Blume–Capel model on the diamond lattice, with J₁, J₂, J₄, h and D

The infinite diamond lattice has sites (0,0,0), (1,1,1), repeated with periods (2,2,0), (2,0,2) and (0,2,2), with metric R² = x² + y² + z². Each site has a spin S = 0 or ±1, and H = Σ J SᵢSⱼ + Σ D Sᵢ² − Σ h Sᵢ, counting each pair once, with couplings labelled by symmetry class.

class | R² | example | pairs per site
1 | 3 | (0,0,0) to (1,1,1) | 2
2 | 8 | (0,0,0) to (2,2,0) | 6
4 | 16 | (0,0,0) to (4,0,0) | 3

Bound the ground-state energy per site, E₀, for (J₁, J₂, J₄, h, D) = (−4, 3, −4, 19, 13), (10, 6, 1, 61, −2) and (3, 2, −1, 13, −1).

With spatial averages M = ⟨S⟩, Q = ⟨S²⟩ and C = ⟨SᵢSⱼ⟩, the energy per site is E = 2J₁C₁ + 6J₂C₂ + 3J₄C₄ − hM + DQ. An inequality that holds in every state of a small cluster can be averaged over all the cluster's symmetry images. That makes it a linear constraint on these moments in any configuration, periodic or not. Below, a, b, c, … are the values on a cluster's sites, in order, and brackets give the classes of their pairs. Each step adds a constraint that the last optimum violates, and minimizes E again. The steps were picked from a wider search, with the final certificate known.

For (−4, 3, −4, 19, 13), E = −19M + 13Q − 8C₁ + 18C₂ − 12C₄. Term by term, E ≥ −57 at the moments (M, Q, C₁, C₂, C₄) = (1, 0, 1, −1, 1).
On the site a (0,0,0), the integer N = a has ⟨N⟩ = M and ⟨N²⟩ = Q, so N(N−1) ≥ 0 gives L₁ = −M + Q ≥ 0. It was −1 at the last optimum; now linear programming gives E ≥ −44 at (1, 1, 1, −1, 1).
On (0,0,0), (2,2,0) [in class 2], (a+b)(a+b−1) ≥ 0 gives L₂ = −M + Q + C₂ ≥ 0. It was −1; now E ≥ −26 at (1, 1, 1, 0, 1).
On the sites of L₂, (a+b−1)(a+b−2) ≥ 0 gives L₃ = 1 − 3M + Q + C₂ ≥ 0. It was −1; now E ≥ −51/2 at (1/2, 1, 1, −1/2, 1).
On the sites of L₂, −a − b + ab ≥ −1 in all 3² states, so L₄ = 1 − 2M + C₂ ≥ 0. It was −1/2; now E ≥ −25 at (0, 1, 1, −1, 1).
On the regular tetrahedron a (0,0,0), b (−2,2,0), c (−2,0,2), d (0,2,2) [all pairs in class 2], N = a+b+c+d has ⟨N⟩ = 4M and ⟨N²⟩ = 4Q + 12C₂, so (N−1)(N−2) ≥ 0 gives L₅ = 1 − 6M + 2Q + 6C₂ ≥ 0. It was −3; now E ≥ −43/2 at (1/4, 1/4, 1, 0, 1).
On (0,0,0), (4,0,0) [in class 4], (a−b)(a−b−1) ≥ 0 gives L₆ = Q − C₄ ≥ 0. It was −3/4; now E ≥ −33/2 at (1/2, 1, 1, 0, 1).
On the centred tetrahedron a (0,0,0), b (2,2,0), c (1,1,1), d (2,0,2), e (0,2,2), add these lines, whose means follow the arrows:
  2c − 2(a + b + d + e) → −6M
  −(ac + bc + cd + ce) → −4C₁
  ab + ad + ae + bd + be + de → 6C₂
Over 3⁵ states the least sum is −4, so L₇ = 2 − 3M − 2C₁ + 3C₂ ≥ 0. It was −3/2; now E ≥ −21/2 at (1/2, 1, 1/4, 0, 1).
The certificate is E + 21/2 = L₄ + (5/6)L₅ + (34/3)L₆ + 4L₇ + (2/3)(1 − C₄), in which no term is negative. From above, a search of periodic cells suggests S = −1 at (0,0,0), (3,1,3); otherwise S = +1, with periods (4,0,0), (0,4,0), (0,0,4) (8-site cell). Per cell SᵢSⱼ sums to 4 over 16, 0 over 48 and 24 over 24 pairs, which matches the optimum, so E₀ = −21/2.
Relative to the ordering energy (a uniformly random configuration’s energy minus this one’s), 26/3 + 21/2 = 115/6, the gap went 243%, 175%, 81%, 78%, 76%, 57%, 31%, 0, and dropping one constraint reopens it to 1.3% (L₄), 13% (L₅), 50% (L₆) or 31% (L₇). For general couplings the multipliers are h − 6J₂ on L₄, (3J₁ + 12J₂ − h)/6 on L₅, (h + 3D − 3J₁ − 12J₂)/3 on L₆, −J₁ on L₇ and (3J₁ + 12J₂ − 9J₄ − h − 3D)/3 on (1 − C₄). Varying J₂ alone, the proof holds for 17/6 ≤ J₂ ≤ 19/6.

For (10, 6, 1, 61, −2), E = −61M − 2Q + 20C₁ + 36C₂ + 3C₄. With L₁ to L₇, E ≥ −111/2 at (1/2, 1, −1, 0, −1).
On (0,0,0), (1,1,1) [in class 1], (a+b)(a+b−1) ≥ 0 gives L₈ = −M + Q + C₁ ≥ 0. It was −1/2; now E ≥ −91/2 at (1/2, 1, −1/2, 0, −1).
On the sites of L₆, (a+b)(a+b−1) ≥ 0 gives L₉ = −M + Q + C₄ ≥ 0. It was −1/2; now E ≥ −44 at (1/2, 1, −1/2, 0, −1/2).
On the sites of L₆, −a − b + ab ≥ −1 in all 3² states, so L₁₀ = 1 − 2M + C₄ ≥ 0. It was −1/2; now E ≥ −43 at (0, 1, −1, −1/2, −1).
On the square a (2,−2,0), b (0,0,0), c (4,0,0), d (2,2,0), add:
  −(a + b + c + d) → −4M
  ab + ac + bd + cd → 4C₂
  ad + bc → 2C₄
Over 3⁴ states the least sum is −2, so L₁₁ = 1 − 2M + 2C₂ + C₄ ≥ 0. It was −1; now E ≥ −85/2 at (1/2, 1, −1/2, 0, 0).
On the sites of L₇, add:
  −2(a + b + c + d + e) → −10M
  ac + bc + cd + ce → 4C₁
  ab + ad + ae + bd + be + de → 6C₂
Over 3⁵ states the least sum is −4, so L₁₂ = 2 − 5M + 2C₁ + 3C₂ ≥ 0. It was −3/2; now E ≥ −55/2 at (1/2, 1, 1/4, 0, 0).
On the regular octahedron a (2,0,−2), b (2,−2,0), c (0,0,0), d (4,0,0), e (2,2,0), f (2,0,2), add:
  −3(a + b + c + d + e + f) → −18M
  ab + ac + ad + ae + bc + bd + bf + ce + cf + de + df + ef → 12C₂
  af + be + cd → 3C₄
Over 3⁶ states the least sum is −7, so L₁₃ = 7 − 18M + 12C₂ + 3C₄ ≥ 0. It was −2; now E ≥ −80/3 at (1/3, 1, −1/6, 0, −1/3).
The certificate is E + 80/3 = (5/4)L₁₀ + (1/2)L₁₁ + 10L₁₂ + (5/12)L₁₃ + 2(1 − Q). Take S = −1 where 3x + 5y − z ≡ 0, 3, 8, 19 mod 24; otherwise S = +1 (12-site cell). Per cell SᵢSⱼ sums to −4 over 24, 0 over 72 and −12 over 36 pairs, which matches the optimum, so E₀ = −80/3.
Relative to the ordering energy, −4/3 + 80/3 = 76/3, the gap went 114%, 74%, 68%, 64%, 63%, 3.3%, 0, and dropping one constraint reopens it to 3.1% (L₁₀), 1.3% (L₁₁), 56% (L₁₂) or 3.3% (L₁₃). For general couplings the multipliers are (J₁ − 12J₂ + 6J₄ + h)/4 on L₁₀, (2J₁ + 6J₂ + 6J₄ − h)/2 on L₁₁, J₁ on L₁₂, (h − 5J₁ − 6J₄)/12 on L₁₃ and −D on (1 − Q). Varying h alone, the proof holds for 56 ≤ h ≤ 62. Above 62 the structure is beaten by S = −1 at (0,0,0), (1,5,1); otherwise S = +1, with periods (2,0,2), (2,4,−2), (−2,4,2) (8-site cell), with moments (1/2, 1, 0, 1/6, 0).

For (3, 2, −1, 13, −1), E = −13M − Q + 6C₁ + 12C₂ − 3C₄. With L₁ to L₁₃, E ≥ −71/5 at (−3/5, 1, −1, −1, 1).
On the regular tetrahedron a (0,0,0), b (−2,2,0), c (−2,0,2), d (0,2,2), add:
  −(a + b + c + d) → −4M
  ab + ac + ad + bc + bd + cd → 6C₂
Over 3⁴ states the least sum is −2, so L₁₄ = 1 − 2M + 3C₂ ≥ 0. It was −4/5; now E ≥ −37/3 at (−1/3, 1, −1, −5/9, 1).
On a (1,−1,−1), b (3,1,−1), c (0,0,0), d (4,0,0), e (2,2,0), f (3,−1,1), g (1,1,1), k (2,0,2), add:
  −2(a + b + c + e + f + g + k) → −14M
  3(bd + df) + ac + be + cg + eg + fk + gk → 12C₁
  ab + af + ag + bf + bg + ce + ck + ek + fg → 9C₂
  −6cd → −6C₄
  ae + ak + bk + ef − 2(bc + cf) → 0, in a further class 3, with R² = 11
Over 3⁸ states the least sum is −11, so L₁₅ = 11 − 14M + 12C₁ + 9C₂ − 6C₄ ≥ 0. It was −22/3; now E ≥ −47/5 at (2/5, 1, 1/10, −1/15, 1).
On a (2,0,−2), b (1,−1,−1), c (3,1,−1), d (2,−2,0), e (0,0,0), f (4,0,0), g (2,2,0), k (3,−1,1), l (1,1,1), m (0,−2,2), o (2,0,2), add:
  −3(a + f + g) − 4(d + e + o) − 5c − 6(b + k + l) − 8m → −52M
  2(d² + e² + m² + o²) → 8Q
  3(ac + cf + cg) + 2(ab + bd + be + dk + el + fk + gl + ko + lo) → 27C₁
  4(de + dm + do + em + eo + mo) + 3(af + ag + fg) + 2(bc + bk + bl + ck + cl + kl) − 2(ad + ae + df + eg + fo + go) → 33C₂
  −4(ao + dg + ef) → −12C₄
  2(bm + km + lm) − 2(cd + ce + co) → 0, in class 3
Over 3¹¹ states the least sum is −24, so L₁₆ = 24 − 52M + 8Q + 27C₁ + 33C₂ − 12C₄ ≥ 0. It was −3/10; now E ≥ −75/8 at (3/8, 1, 1/12, −1/12, 1).
The certificate is E + 75/8 = (103/48)L₁₄ + (5/16)L₁₅ + (1/12)L₁₆ + (5/3)(1 − Q) + (1/8)(1 − C₄). Take S = −1 at (0,0,0), (1,1,1), (1,3,3); otherwise S = +1, with periods (4,0,0), (0,4,0), (0,0,4) (8-site cell). Per cell SᵢSⱼ sums to 0 over 16, −8 over 48 and 24 over 24 pairs, and the moments are (1/4, 1, 0, −1/6, 1), so −75/8 ≤ E₀ ≤ −37/4. The gap, (1/12)·(3/2) = 1/8, comes from L₁₆ = 3/2. The search did not close it.
Relative to the ordering energy, −2/3 + 37/4 = 103/12, the gap went 58%, 36%, 1.7%, 1.5%, and dropping one constraint widens it to 20% (L₁₄), 20% (L₁₅) or 1.7% (L₁₆). The simpler choice of S = −1 where y ≡ 0, 3 mod 4; otherwise S = +1 (4-site cell) has moments (0, 1, 0, −1/3, 1), so the certificate's nonzero terms are L₁₅ = 2 and L₁₆ = 9, and it lies (5/16)·2 + (1/12)·9 = 11/8 above the lower bound.

The searches whose results were kept took 2 s.